How many s, p, d, f and g electrons does W¹¹⁺ have?

The tungsten ion W¹¹⁺ has 63 electrons and a fixed nucleus, with H = Σᵢ(−½∇ᵢ² − 74/rᵢ) + W (continuum, nonrelativistic, atomic units), where W sums 1/rᵢⱼ over 1953 pairs. Let n count the electrons with orbital angular momentum l. Bound ⟨n⟩ in an exact ground state, of energy E.

Bounds are rounded outwards (lower ones down, upper ones up). The gap and percentages come from the printed numbers.

The Hartree–Fock determinant [Kr] 4d¹⁰ 4f¹⁴ 5s² 5p ²P° gives E ≤ −15251. So for any number t, a lower bound L on H + tn gives, in the ground state, t⟨n⟩ ≥ L − E ≥ L + 15251. Smearing the 63 electrons to Gaussians of width s lowers their repulsion, and their difference from a screening charge (charges q shaped like exp(−r²/a²)) has a positive Coulomb energy. Dropping that square gives Onsager's inequality W ≥ Σᵢu(rᵢ) − D, with u(r) = maxₛ[Σq erf(r/√(a² + s²))/r − 1/(√(2π)s)] and D = ΣΣqq′/√(π(a² + a′²)). That leaves independent electrons, whose lowest levels we add up. At t = 0, (q, a) = (2, 0.021), (7.2, 0.064), (17.6, 0.17), (35.2, 0.47) gives D ≤ 5608.46 (the unrounded sum of self-energies near 76.0, 323, 727, 1052 and cross terms near 241, 232, 169, 787, 603, 1399). At a few radii, with one term for each Gaussian and the smeared electron's self-energy last, adding the terms as rounded:

r | best s | u(r) | screened charge 74 − ru
0.01 | 0.014 | 85 + 123 + 116 + 84 − 28 = 380 | 70.2
0.03 | 0.019 | 58 + 114 + 115 + 84 − 21 = 350 | 63.5
0.1 | 0.039 | 20.0 + 67.7 + 102.5 + 83.0 − 10.2 = 263.0 | 47.7
0.3 | 0.093 | 6.7 + 24.0 + 57.0 + 73.2 − 4.3 = 156.6 | 27.0
1 | 0.33 | 2.00 + 7.20 + 17.60 + 34.71 − 1.21 = 60.30 | 13.7
3 | 1.3 | 0.67 + 2.40 + 5.86 + 11.71 − 0.31 = 20.33 | 13.0

Lower bounds on the filled levels of −½∇² − 74/r + u are 1s² −2373.25, 2s² −400.64, 2p⁶ −385.81, 3s² −98.61, 3p⁶ −91.49, 3d¹⁰ −77.92, 4s² −26.51, 4p⁶ −23.44, 4d¹⁰ −17.74, 4f¹⁴ −10.11, 5s² −9.91, 5p −8.85, so E ≥ −9929.27 − 5608.46 ≥ −15538. That gap, 287 or 1.9% of the upper bound's size, gets divided by t, so t can't be small, while a large t distorts the atom.

The term tn shifts every level of one l by t, so t > 0 bounds the count from below and t < 0 from above. Each time the screening is refitted and the levels are refilled. An l that the determinant leaves empty is only lowered. The table has the best t tried from a round series, and, if that gives information, a smaller and a larger one.

l | t | L | count
s | 150 | −14714 | ≥ 3.5
s | 300 | −14114 | ≥ 3.7
s | 700 | −13104 | ≥ 3.0
s | −15 | −15732 | ≤ 32.1
s | −30 | −16062 | ≤ 27.1
s | −70 | −17385 | ≤ 30.5
p | 50 | −14830 | ≥ 8.4
p | 100 | −14267 | ≥ 9.8
p | 200 | −13666 | ≥ 7.9
p | −15 | −15933 | ≤ 45.5
p | −30 | −16460 | ≤ 40.3
p | −70 | −18267 | ≤ 43.1
d | 30 | −15110 | ≥ 4.7
d | 70 | −14710 | ≥ 7.7
d | 150 | −14506 | ≥ 4.9
d | −15 | −15969 | ≤ 47.9
d | −30 | −16526 | ≤ 42.5
d | −70 | −18295 | ≤ 43.5
f | 3000 | −15467 | ≥ −0.1 (no information)
f | −15 | −15784 | ≤ 35.6
f | −30 | −16194 | ≤ 31.5
f | −70 | −17586 | ≤ 33.4
g | −15 | −15614 | ≤ 24.2
g | −30 | −15895 | ≤ 21.5
g | −70 | −17217 | ≤ 28.1

With the s levels lowered by 30, (q, a) = (4.3, 0.031), (17.4, 0.12), (26.1, 0.38), (13, 3) gives D ≤ 4514.04 and, per electron, the lower bounds 1s² −2427.02, 2s² −452.96, 2p⁶ −408.10, 3s² −150.41, 3p⁶ −113.28, 3d¹⁰ −99.72, 4s² −74.23, 5s² −50.80, 6s² −41.35, 4p⁶ −41.12, 7s² −36.69, 4d¹⁰ −35.40, 8s² −34.21, 9s² −32.84, 10s² −32.05, 11s² −31.56, 12s² −31.23, 13s −30.99, so H + tn ≥ −11547.89 − 4514.04 ≥ −16062. Compared with t = 0, the filling has 2 more in 6s, 2 more in 7s, 2 more in 8s, 2 more in 9s, 2 more in 10s, 2 more in 11s, 2 more in 12s and 1 more in 13s, with 14 fewer in 4f and 1 fewer in 5p. Hence the s count is ≤ (−16062 + 15251)/(−30) ≤ 27.1.

With the p levels lowered by 30, (q, a) = (4.4, 0.031), (17.2, 0.12), (23.2, 0.36), (17.4, 1.5) gives D ≤ 4681.30 and, per electron, the lower bounds 1s² −2392.60, 2p⁶ −434.85, 2s² −419.88, 3p⁶ −140.55, 3s² −117.71, 3d¹⁰ −97.02, 4p⁶ −68.26, 5p⁶ −46.11, 4s² −41.38, 6p⁶ −37.71, 7p⁶ −34.29, 8p⁶ −32.77, 4d³ −32.57, so H + tn ≥ −11778.29 − 4681.30 ≥ −16460. Compared with t = 0, the filling has 5 more in 5p, 6 more in 6p, 6 more in 7p and 6 more in 8p, with 7 fewer in 4d, 14 fewer in 4f and 2 fewer in 5s. Hence the p count is ≤ (−16460 + 15251)/(−30) ≤ 40.3.

With the f levels lowered by 30, (q, a) = (2.6, 0.024), (9.9, 0.082), (26.5, 0.24), (22.6, 0.91) gives D ≤ 4877.15 and, per electron, the lower bounds 1s² −2393.88, 2s² −417.46, 2p⁶ −403.26, 3s² −112.66, 3p⁶ −105.73, 3d¹⁰ −92.42, 4f¹⁴ −50.83, 5f¹⁴ −37.98, 4s² −37.43, 4p⁵ −34.33, so H + tn ≥ −11315.99 − 4877.15 ≥ −16194. Compared with t = 0, the filling has 14 more in 5f, with 1 fewer in 4p, 10 fewer in 4d, 2 fewer in 5s and 1 fewer in 5p. Hence the f count is ≤ (−16194 + 15251)/(−30) ≤ 31.5.

Taking the best rows, and that each count lies between 0 and 63:

l | determinant | certified
s | 2 + 2 + 2 + 2 + 2 | 3.7 to 27.1
p | 6 + 6 + 6 + 1 | 9.8 to 40.3
d | 10 + 10 | 7.7 to 42.5
f | 14 | 0.0 to 31.5
g | 0 | 0.0 to 21.5

The lower bounds account for 21.2 of the 63 electrons, or 34%. The table shows a positive mean count for s, p and d, and leaves that open for f and g.